A ground-state bootstrap for the XXZ chain

Each site n ∈ ℤ has a spin ½, with Pauli matrices Xₙ, Yₙ, Zₙ, and

H = Σₙ [XₙXₙ₊₁ + YₙYₙ₊₁ − 0.5 ZₙZₙ₊₁].

Without a trial state, bound ⟨ZₙZₙ₊₁⟩ and the energy per site, e, in every translation-invariant ground state.

Bounds are rounded outwards (lower ones down, upper ones up). Widths and percentages come from the printed bounds.

A ground state is stationary and no local operator A can lower its energy, so ⟨[H, A]⟩ = 0 and ⟨A†[H, A]⟩ ≥ 0. Here

[H, Xₙ] = 2i(−Yₙ₋₁Zₙ − 0.5Zₙ₋₁Yₙ − 0.5YₙZₙ₊₁ − ZₙYₙ₊₁),
[H, Yₙ] = 2i(Xₙ₋₁Zₙ + 0.5Zₙ₋₁Xₙ + 0.5XₙZₙ₊₁ + ZₙXₙ₊₁),
[H, Zₙ] = 2i(−Xₙ₋₁Yₙ + Yₙ₋₁Xₙ + XₙYₙ₊₁ − YₙXₙ₊₁).

A semidefinite program over locally translation-invariant density matrices on three spins gives only ⟨ZₙZₙ₊₁⟩ ≥ −1. Each line adds one equation, or the real part of one inequality, rescaled and with its strings translated to the origin. It was picked for its gain and brevity, from up to 12 violated ones tried at that step. Its value at the previous optimum and the program's new bound follow. Any last steps that gained almost nothing are left out.
- A = 2Y₁ + 2Y₂ − iX₁Z₂: ⟨22X₁X₂ + 8Y₁Y₂ − 17Z₁Z₂ + 4X₁X₃ + 2Z₁Z₃⟩ ≤ −6 (was 19.00), and now ⟨ZₙZₙ₊₁⟩ ≥ −0.690.
- A = Z₁ − Z₂ + 2iY₁X₂: ⟨7X₁X₂ + 7Y₁Y₂ − 6Z₁Z₂ + 2X₁X₃ + 2Y₁Y₃⟩ ≤ −4 (was −3.75), and now ⟨ZₙZₙ₊₁⟩ ≥ −0.667.

Starting afresh from e ≤ 1.687:
- A = Z₁ − 2Z₂ + 2iY₁X₂: ⟨11X₁X₂ + 11Y₁Y₂ − 8Z₁Z₂ + 2X₁X₃ + 4Y₁Y₃⟩ ≤ −6 (was 22.49), and now e ≤ 0.001.
- A = X₁X₂ + Y₁Y₂ + Z₁Z₂: ⟨2X₁X₂ + 2Y₁Y₂ − Z₁Z₂ − 2X₁X₃ − 2Y₁Y₃ + Z₁Z₃⟩ ≤ 0 (was 3.00), and now e ≤ −0.307.
- A = Y₁ + iX₁Z₂ − 2iZ₁X₂: ⟨10X₁X₂ + 10Y₁Y₂ − 2Z₁Z₂ + 4X₁X₃ − 8Y₁Y₃ − Z₁Z₃⟩ ≤ −3 (was 5.00), and now e ≤ −0.361.
No short condition was found that clearly improves ⟨ZₙZₙ₊₁⟩ ≤ 1.

The state may be averaged over complex conjugation and over the Pauli strings that commute with H, which settles many equations. With the remaining ones that fit the window (for single strings A within it), and the inequalities of all A on k adjacent spins, the bounds are as follows. Widths are those of e, relative to the estimate |e| ≈ 1.09807 from the trial state below.

spins | k | equations | ⟨ZₙZₙ₊₁⟩ | e | width / |e| | time
3 | 2 | 0 | −0.490 to 1 | −1.187 to −0.499 | 63% | 0.04 s
4 | 3 | 6 | −0.413 to −0.076 | −1.187 to −0.741 | 41% | 0.1 s
5 | 4 | 18 | −0.340 to −0.214 | −1.137 to −0.882 | 23% | 3 s
6 | 4 | 96 | −0.340 to −0.237 | −1.137 to −0.959 | 16% | 5 s

A matrix-product state of bond dimension 32 has ⟨ZₙZₙ₊₁⟩ = −0.2894 and proves e ≤ −1.09807. On six spins:

conditions | ⟨ZₙZₙ₊₁⟩
equations only | −0.766 to 1
equations, k = 1 | −0.515 to 1
equations, k = 2 | −0.344 to 1
equations, k = 3 | −0.340 to −0.156
equations, k = 4 | −0.340 to −0.237
e ≤ −1.09807 only | −0.468 to −0.196
equations, k = 4, e ≤ −1.09807 | −0.340 to −0.273

The interval from commutators, of width 0.103, is 2.6 times narrower than the one from the trial energy, of width 0.272. On six spins positivity alone gives e ≥ −1.137, and commutators add nothing to these digits. Without a trial state, the best bounds are −0.340 ≤ ⟨ZₙZₙ₊₁⟩ ≤ −0.237 and −1.137 ≤ e ≤ −0.959. They come from the first table's row for six spins. The programs' certificates are not printed.